Inner projections for two particles on a sphere around a magnetic monopole, with inverse-quartic repulsion

Two charged particles on a sphere that is pierced evenly by two flux quanta have H = ½(π₁² + π₂²) + V, with V = 30/r⁴ along the chord r, for unit radius. The π are kinetic momenta, every Landau level is kept, and there is no Zeeman term. E is the second level with total angular momentum 0, whose states are spatially symmetric.

Bounds are rounded outwards (lower ones down, upper ones up). Gaps come from the printed numbers.

Write the state as f(r) times the free state in the lowest Landau level. On f, H = 1 + K + V, and means ⟨…⟩ have the weight r⁵ on [0, 2]. Here Krᵏ = ¼k(k + 6) rᵏ − k(k + 4) rᵏ⁻², so Kr = −5/r + (7/4)r and Kr² = −12 + 4r². Its levels are 0, 4, 10, 18, … ⟨Krᵏ⟩ = 0 and ⟨r⟩ = 12/7 give ⟨r⁻¹⟩ = 3/5, ⟨r²⟩ = 3, ⟨r³⟩ = 16/3, ⟨r⁴⟩ = 48/5, ⟨r⁵⟩ = 192/11, ⟨r⁶⟩ = 32, ⟨r⁷⟩ = 768/13 and ⟨r⁸⟩ = 768/7.

Schwarz's inequality gives V ≥ |g⟩⟨g|/⟨g²/V⟩ for any g. Choosing g = (K − ε)f makes this weaker repulsion solvable: it lifts as many of K's levels above ε as the quadratic form G = ⟨fg⟩ + ⟨g²/V⟩ has negative directions. Try f = 1 − (1/3)r², with Kf = 4 − (4/3)r² and 1/V = r⁴/30:
⟨f²⟩ = ⟨1 − (2/3)r² + (1/9)r⁴⟩ = 1 − 2 + 16/15 = 1/15
⟨r⁴f²⟩ = ⟨r⁴ − (2/3)r⁶ + (1/9)r⁸⟩ = 48/5 − 64/3 + 256/21 = 16/35.
So G = (8/525)(ε − 4)² − (1/15)(ε − 4), negative from 4.000 to 8.375. Hence E − 1 ≥ 8.375.

At ε = 9.99, one of two levels must be lifted:
f = 1 − 0.7r + 0.079r²
g = 3.5/r − 10.938 + 5.768r − 0.47321r²
⟨fg⟩ ≈ ⟨3.5/r − 13.388 + 13.7011r − 5.374912r² + 0.786919r³ − 0.03738359r⁴⟩ ≈ −0.08712
⟨g²/V⟩ ≈ ⟨0.40833333r² − 2.5522r³ + 5.3338615r⁴ − 4.3164413r⁵ + 1.4540589r⁶ − 0.18196502r⁷ + 0.0074642568r⁸⟩ ≈ 0.07570.
G ≈ −0.01142 < 0, so E − 1 ≥ 9.99. Bazley's projection on 2, 3, 4, 8 and 16 of K's eigenfunctions gives 10.000, 10.532, 10.632, 10.653177 and 10.653219761.

Building f from the first n of 1, r, r², …, with Rayleigh–Ritz in the same, encloses E − 1. Gaps are relative to V's shift of this level, about 6.65.
n | lower | upper | gap | time
3 | 9.99 | 14.10 | 62% | 10 ms
4 | 10.59 | 10.90 | 4.7% | 20 ms
6 | 10.65316 | 10.65411 | 0.014% | 20 ms
8 | 10.653204 | 10.653232 | 0.00042% | 30 ms
12 | 10.65321975 | 10.65321999 | 3.6×10⁻⁶% | 60 ms
16 | 10.6532197879 | 10.6532197907 | 4.2×10⁻⁸% | 0.11 s
So 11.6532197879 ≤ E ≤ 11.6532197907.